The two lowest ¹D° levels of O⁶⁺, with all forces screened at κ = 0.3

Two electrons move in continuous space around a fixed nucleus of charge 8. In atomic units,
H = p₁²/2 + p₂²/2 − 8exp(−0.3r₁)/r₁ − 8exp(−0.3r₂)/r₂ + exp(−0.3r₁₂)/r₁₂.
The ¹D° sector has L = 2, odd parity and symmetry in the positions of 1 and 2. It has no s orbitals, so its continuum starts at E∞, the screened 2p energy of O⁷⁺. Enclose its lowest levels E₁ ≤ E₂, relative to the binding energies Bₖ = E∞ − Eₖ, taking the bound on E₃ from a homotopy.

Bounds and the final ranges are rounded outwards (lower ends down, upper ends up). Gaps, shortfalls and margins come from the printed numbers, unless stated otherwise.

The start. Dropping exp(−0.3r₁₂)/r₁₂ leaves H(0), two electrons in −8exp(−0.3r)/r. Counting nodes in interval arithmetic gives −5.81059384 ≤ E∞ ≤ −5.81059383. Every other orbital with l ≥ 1 lies above −1.7, and twice that exceeds E∞, so below E∞ one electron stays in 2p. Screening raises a level by between 0 and 2.4:
orbital | Coulomb | screened ≥ | Coulomb + 2.4
3d | −3.5556 | −1.5762 | −1.1556
4d | −2.0000 | −0.3657 | 0.4000
5d | −1.2800 | −0.0191 | 1.1200
There is no 6d level below −0.007.
Adding E∞, the lowest ¹D° levels of H(0) are at least −7.3868 (2p3d), −6.1763 (2p4d), −5.8297 (2p5d) and −5.8176 (all the rest).

The homotopy. H(t) = H(0) + t exp(−0.3r₁₂)/r₁₂ increases with t, so E₃ ≥ −5.8297, which is H(0)'s bound, holds at t = 1 too, and starting from a higher level gains nothing.

Temple and Lehmann. Take the bound on E₃ as ρ = −5.8297. No level lies between E₂ and ρ, so (H − E₂)(H + 5.8297) ≥ 0. Any ψ with ⟨H⟩ < −5.8297 and variance σ² then gives E₂ ≥ ⟨H⟩ − σ²/(−5.8297 − ⟨H⟩). Temple's bound uses the second Rayleigh–Ritz function, and Lehmann's the function that maximizes the right-hand side, among
ψ = [Aw₂P(Ω) + Aw₁P(Ω − 2)] exp(−4r₁ − 1.8r₂) + Aw₂P(Ω − 2) exp(−6r₁ − 6r₂) + (1 ↔ 2),
where wⱼ = xⱼ + iyⱼ, A = w₁z₂ − z₁w₂, and each P(n) is any polynomial of degree n in r₁, r₂, r₁₂ (absent for n < 0). The table gives the Ritz upper bound, that function's variance, the two lower bounds, and the gap from Lehmann to Ritz.
Ω | terms | Ritz | σ² | Temple | Lehmann | gap/B₂ | seconds
1 | 4 | −5.9529 | 0.0585 | −6.43 | −6.43 | 2.3 | 0.07
2 | 12 | −5.9943 | 0.0593 | −6.36 | −6.13 | 0.66 | 0.3
3 | 28 | −6.0117 | 0.0111 | −6.073 | −6.0214 | 0.048 | 0.4
4 | 55 | −6.0141 | 0.00355 | −6.034 | −6.0161 | 0.0098 | 0.7
5 | 96 | −6.01466 | 7.01e-4 | −6.0185 | −6.01492 | 0.0013 | 2
6 | 154 | −6.014737 | 1.40e-4 | −6.01550 | −6.014782 | 2.2e-4 | 4
At Ω = 2, by the unrounded values, Lehmann gives up about 0.0086 in ⟨H⟩ to cut σ² from 0.0593 to 0.0214. Interval arithmetic certifies −6.014782 ≤ E₂ ≤ −6.014737, and the upper bound gives the scale B₂ ≈ 0.2041.

A certificate of 9 terms:
ψ = (1 − 0.795r₂ + 0.0782r₁₂ + 0.233r₂² + 0.0617r₁² − 0.0528r₂r₁₂ − 0.0531r₂³ − 0.034r₁²r₂ + 0.0036r₂r₁₂²) Aw₂ exp(−4r₁ − 1.8r₂) + (1 ↔ 2)
has ⟨H⟩ ≈ −6.0093 and σ² ≈ 0.00324. Subtracting 0.00324/0.1796 gives E₂ ≥ −6.028, which is 0.065 B₂ short of the upper bound. Refitting without each term in turn, with unrounded coefficients, multiplies the shortfall by 37, 21, 2.7, 6.8, 3.1, 2.0, 11, 4.2, 1.3.

Where the slack in E₂ is. By quadrature, each range of the larger distance holds these shares of the Ritz function's probability and variance:
max(r₁, r₂) | probability at Ω = 5 | σ² at Ω = 2 | σ² at Ω = 5
below 0.2 | < 0.1% | 2.3% | 25.2%
0.2 to 1 | 4.5% | 61.7% | 45.8%
1 to 4 | 54.8% | 26.8% | 19.3%
4 to 10 | 40.7% | 9.2% | 8.9%
above 10 | < 0.1% | < 0.1% | 0.8%

Level 1. The lower bound on E₂, rounded down, now serves as ρ = −6.015, with
ψ = [Aw₂P(Ω) + Aw₁P(Ω − 2)] exp(−4r₁ − 3r₂) + Aw₂P(Ω − 2) exp(−6r₁ − 6r₂) + (1 ↔ 2).
Ω | terms | Ritz | σ² | Temple | Lehmann | gap/B₁ | seconds
0 | 1 | −6.71 | 0.639 | −7.63 | −7.63 | 0.82 | 0.04
1 | 4 | −6.906 | 0.142 | −7.07 | −6.982 | 0.067 | 0.07
2 | 12 | −6.9358 | 0.0249 | −6.963 | −6.9409 | 0.0045 | 0.3
3 | 28 | −6.93848 | 0.00295 | −6.9417 | −6.93887 | 3.5e-4 | 0.5
4 | 55 | −6.938682 | 2.25e-4 | −6.93893 | −6.938706 | 2.1e-5 | 1
5 | 96 | −6.9386938 | 1.70e-5 | −6.938713 | −6.9386959 | 1.9e-6 | 2
At Ω = 2, by the unrounded values, Lehmann gives up about 0.0051 in ⟨H⟩ to cut σ² from 0.0249 to 0.00923. So −6.9386959 ≤ E₁ ≤ −6.9386938, and the upper bound gives the scale B₁ ≈ 1.128.

A certificate of 8 terms:
ψ = (1 + 0.62r₂ + 0.12r₁₂ − 0.066r₁r₂ + 0.047r₁r₁₂ + 0.18r₂³ + 0.089r₁²r₂) Aw₂ exp(−4r₁ − 3r₂) + (−0.057) Aw₁ exp(−4r₁ − 3r₂) + (1 ↔ 2)
has ⟨H⟩ ≈ −6.93710 and σ² ≈ 0.00306. Subtracting 0.00306/0.9221 gives E₁ ≥ −6.9405, which is 0.0016 B₁ short of the upper bound. Refitted without each term in turn, the shortfall grows by factors of 45, 16, 4.1, 1.5, 1.2, 18, 2.7, 1.4.

Uncertified moments of three trial functions for E₁, where a cusp is the mean logarithmic slope of ψ/A at contact:
function | Ritz, Ω = 2 | Lehmann, Ω = 2 | Ritz, Ω = 5
⟨r₁⟩ = ⟨r₂⟩ | 1.082 | 1.050 | 1.095
⟨r₁₂⟩ | 1.716 | 1.661 | 1.741
⟨1/r₁₂⟩ | 0.6626 | 0.6820 | 0.6572
cusp in r₁ (Kato's value: −4) | −4.008 | −4.001 | −4.001

What the starting level buys:
start at t = 0 | steps in t | E₃ ≥ | margin over E₂'s upper bound, in B₂
E₃ ≥ −5.8297 | none | −5.8297 | 0.91
E₄ ≥ −5.8176 | 0.125 | −5.8354 | 0.88

What follows. One unit of energy is about 27.211 eV, and the approximate values come from the lower ends. The last 2 columns show how far each lower bound falls short of the best upper one, divided by that level's scale.
k | Bₖ | ≈ Bₖ in eV | H(0) | Lehmann
1 | 1.1280999 to 1.1281021 | 30.7 | 0.40 | 1.9e-6
2 | 0.204143 to 0.204189 | 5.55 | 0.79 | 2.2e-4
Any third ¹D° level is bound by at most 0.020.